Building Bazley's bound for ¹A₁, ³B₂ and ¹B₂ in He₂H³⁺ (isosceles triangle with apex angle 90°, R = 0.8 bohr)

Two electrons move in the continuum around fixed nuclei: He(1) and He(2) are each a distance R from H, at an angle of 90°, where R = 0.8. In atomic units Ĥ = h₁ + h₂ + 1/r₁₂, with h = −∇²/2 − 2/r_He(1) − 1/r_H − 2/r_He(2). Energies omit the nuclear repulsion, 2·2/0.8 + 4/1.131 ≈ 8.54. The point group is C2v, with He(1) at (0, 0.57, −0.11), H at (0, 0, 0.45) and He(2) at (0, −0.57, −0.11). In each of the sectors ¹A₁ (totally symmetric), ³B₂ (transforming like y) and ¹B₂, the levels are E₀ ≤ E₁ ≤ …, with each multiplet counted once. Which configurations carry the lower bound on E₀?

Bounds are rounded outwards (lower ones down, upper ones up). Gaps and percentages come from the printed numbers.

The states of h below −0.59 are counted by the eigenvalues above 1 of its Birman–Schwinger kernel. Expanding that in 1950 Sturmians, with a bound on the rest, shows that eigenvalue number 31 is at most 0.954, so there are only 30: 13×a₁ + 7×b₂ + 7×b₁ + 3×a₂. Gaussian orbitals |i⟩ approximate those, and 5×a₁ + 2×b₂ + a₂ + 2×b₁ more, marked °, allow for correlation. Bounds on their residuals prove h ≥ Σ eᵢ|i⟩⟨i| − 0.59(1 − P), where P projects on all 40. These are the main ones used below, with their radius about the centre of charge, their mean inverse distance from each kind of centre (which shows where they sit) and their e:

orbital | √⟨r²⟩ | ⟨1/r_He(1)⟩ | ⟨1/r_H⟩ | e
1a₁ | 0.753 | 1.62 | 1.56 | −5.587
1b₂ | 1.01 | 1.58 | 1.06 | −3.755
2a₁ | 1.28 | 0.92 | 1.22 | −2.698
3a₁ | 2.0 | 0.66 | 0.68 | −2.009
4a₁ | 2.0 | 0.69 | 0.64 | −1.535
2b₂ | 2.5 | 0.60 | 0.53 | −1.499
3b₂ | 2.3 | 0.57 | 0.55 | −1.420
7a₁ | 3.9 | 0.36 | 0.37 | −1.025
4b₂ | 4.6 | 0.32 | 0.30 | −0.820
6b₂ | 4.5 | 0.31 | 0.30 | −0.790
13a₁ | 6.4 | 0.22 | 0.23 | −0.620
9b₂° | 2.2 | 1.45 | 0.92 | −0.156
17a₁° | 2.7 | 1.05 | 1.05 | 0.078

Without repulsion a configuration has its bare energy, the sum of its e. A state with an electron outside P is only known to lie above −5.587 − 0.59 = −6.177, a ceiling on every bound from these orbitals. Bazley's projection restores part of the repulsion: by Cauchy–Schwarz, 1/r₁₂ is at least the operator that is (Q r₁₂ Q)⁻¹ on a set Q of configurations and 0 elsewhere, so that replacement lowers every level. A bound is set either by an eigenvalue of the matrix inside Q or by something left outside. Q starts from the lowest configuration. Each later step adds the lowest one outside if that holds the bound down, and otherwise the one that gains most at that step. The first few give a certificate: with their bare energies D on a diagonal and a rounded matrix M ≥ Q r₁₂ Q, completing squares in D + M⁻¹ − x leaves as many negative ones as there are eigenvalues below x. That is done with the exact M⁻¹ and shown rounded, without terms under 0.0005, and rounding M and x can leave it a little below the table's row for the same configurations. The conclusions use each table's last row, and not these short certificates.

¹A₁ has 18·19/2 (a₁⊗a₁) + 9·10/2 (b₂⊗b₂) + 9·10/2 (b₁⊗b₁) + 4·5/2 (a₂⊗a₂) = 271 configurations. From above, 256 correlated Gaussians give −9.9235, which leaves 1.2505 to recover from bare (1a₁)².

added to Q | its bare energy | bound set by | E₀ ≥ | recovered
(1a₁)² | −5.587 − 5.587 = −11.174 | Q's matrix | −10.145 | 82.3%
(1b₂)² | −3.755 − 3.755 = −7.510 | Q's matrix | −10.113 | 84.8%
1a₁ 3a₁ | −5.587 − 2.009 = −7.596 | Q's matrix | −10.087 | 86.9%
1a₁ 17a₁° | −5.587 + 0.078 = −5.509 | Q's matrix | −10.073 | 88.0%
1a₁ 7a₁ | −5.587 − 1.025 = −6.612 | Q's matrix | −10.062 | 88.9%
1a₁ 13a₁ | −5.587 − 0.620 = −6.207 | Q's matrix | −10.050 | 89.9%
(2a₁)² | −2.698 − 2.698 = −5.396 | Q's matrix | −10.045 | 90.3%
all 271 |  | Q's matrix | −9.981 | 95.4%

For the first three, with x = −10.089:

rows of M | rows of M⁻¹, to four decimals | diagonal of D + M⁻¹ − x
0.973  −0.224  −0.247 | 1.1009  0.1791  0.1258 | 0.0159
−0.224  1.282  0.135 | 0.1791  0.8148  −0.0334 | 3.3938
−0.247  0.135  1.969 | 0.1258  −0.0334  0.5259 | 3.0189

The quadratic form is about 3.394(v₂ + 0.053v₁ − 0.010v₃)² + 3.019(v₃ + 0.042v₁)² + 0.0011v₁². Outside Q nothing is below 1a₁ 2a₁ at −8.285, so E₀ ≥ −10.089, against the table's −10.087.

³B₂ has 18·9 (a₁⊗b₂) + 9·4 (b₁⊗a₂) = 198 configurations. From above, 256 correlated Gaussians give −8.5294, which leaves 0.8126 to recover from bare 1a₁ 1b₂.

added to Q | its bare energy | bound set by | E₀ ≥ | recovered
1a₁ 1b₂ | −5.587 − 3.755 = −9.342 | Q's matrix | −8.615 | 89.5%
1b₂ 3a₁ | −3.755 − 2.009 = −5.764 | Q's matrix | −8.602 | 91.1%
1a₁ 2b₂ | −5.587 − 1.499 = −7.086 | Q's matrix | −8.596 | 91.8%
1a₁ 9b₂° | −5.587 − 0.156 = −5.743 | Q's matrix | −8.591 | 92.4%
1b₂ 17a₁° | −3.755 + 0.078 = −3.677 | Q's matrix | −8.586 | 93.0%
1b₂ 7a₁ | −3.755 − 1.025 = −4.780 | Q's matrix | −8.582 | 93.5%
1b₂ 4a₁ | −3.755 − 1.535 = −5.290 | Q's matrix | −8.578 | 94.0%
all 198 |  | Q's matrix | −8.543 | 98.3%

For the first three, with x = −8.598:

rows of M | rows of M⁻¹, to four decimals | diagonal of D + M⁻¹ − x
1.376  −0.246  0.195 | 0.7487  0.0805  −0.0533 | 0.0047
−0.246  2.143  −0.218 | 0.0805  0.4796  0.0369 | 3.3136
0.195  −0.218  2.411 | −0.0533  0.0369  0.4224 | 1.9344

The quadratic form is about 3.314(v₂ + 0.024v₁ + 0.011v₃)² + 1.934(v₃ − 0.028v₁)² + 0.0012v₁². Outside Q nothing is below 1a₁ 3b₂ at −7.007, so E₀ ≥ −8.598, against the table's −8.596.

¹B₂ has 18·9 (a₁⊗b₂) + 9·4 (b₁⊗a₂) = 198 configurations. From above, 256 correlated Gaussians give −8.0166, which leaves 1.3254 to recover from bare 1a₁ 1b₂.

added to Q | its bare energy | bound set by | E₀ ≥ | recovered
1a₁ 1b₂ | −5.587 − 3.755 = −9.342 | Q's matrix | −8.264 | 81.3%
1a₁ 2b₂ | −5.587 − 1.499 = −7.086 | Q's matrix | −8.243 | 82.9%
1a₁ 9b₂° | −5.587 − 0.156 = −5.743 | Q's matrix | −8.220 | 84.7%
1a₁ 4b₂ | −5.587 − 0.820 = −6.407 | Q's matrix | −8.209 | 85.5%
1b₂ 4a₁ | −3.755 − 1.535 = −5.290 | Q's matrix | −8.200 | 86.2%
1a₁ 3b₂ | −5.587 − 1.420 = −7.007 | Q's matrix | −8.193 | 86.7%
1a₁ 6b₂ | −5.587 − 0.790 = −6.377 | Q's matrix | −8.187 | 87.1%
all 198 |  | Q's matrix | −8.103 | 93.5%

For the first three, with x = −8.222:

rows of M | rows of M⁻¹, to four decimals | diagonal of D + M⁻¹ − x
0.928  −0.240  −0.178 | 1.1372  0.1310  0.1344 | 0.0172
−0.240  2.398  −0.306 | 0.1310  0.4413  0.0878 | 1.5773
−0.178  −0.306  1.804 | 0.1344  0.0878  0.5825 | 3.0615

The quadratic form is about 3.061(v₃ + 0.044v₁ + 0.029v₂)² + 1.575(v₂ + 0.081v₁)² + 0.0011v₁². Outside Q nothing is below 1a₁ 3b₂ at −7.007, so E₀ ≥ −8.222, against the table's −8.220.

Taking out of the full Q every configuration with an orbital of one symmetry lowers the bounds by:

orbitals | ¹A₁ | ³B₂ | ¹B₂
a₁ | 1.193 (to bare (1a₁)²) | 0.799 (to bare 1a₁ 1b₂) | 1.239 (to bare 1a₁ 1b₂)
b₂ | 0.052 | 0.799 (to bare 1a₁ 1b₂) | 1.239 (to bare 1a₁ 1b₂)
b₁ | 0.016 | 0.004 | 0.014
a₂ | 0.002 | 0.004 | 0.014

The full bounds took 21 s. In the vector that attains each (uncertified), the slack comes from the projected repulsion and from replacing h by e. Those two parts reach from the unrounded bound up to that vector's own true energy, and so need not add up to the gap to the Gaussians' upper bound. That gap is also given relative to the ionization energy (the ion's ground energy, from a separate trial function, less this level's upper bound: −5.586 + 9.923 = 4.337 for ¹A₁, −5.586 + 8.529 = 2.943 for ³B₂, −5.586 + 8.016 = 2.430 for ¹B₂).

sector | leading weights | true − projected repulsion | ⟨h₁ + h₂⟩ − bare | gap
¹A₁ | (1a₁)² 0.986, (1b₂)² 0.0050, 1a₁ 3a₁ 0.0048 | 1.1970 − 1.1369 = 0.0601 | 0.0044 | 0.0575 (1.3%)
³B₂ | 1a₁ 1b₂ 0.994, 1a₁ 2b₂ 0.0017, 1b₂ 3a₁ 0.0011 | 0.7907 − 0.7804 = 0.0103 | 0.0043 | 0.0136 (0.46%)
¹B₂ | 1a₁ 1b₂ 0.972, 1a₁ 2b₂ 0.013, 1a₁ 9b₂° 0.0044 | 1.2446 − 1.1571 = 0.0875 | 0.0143 | 0.0864 (3.6%)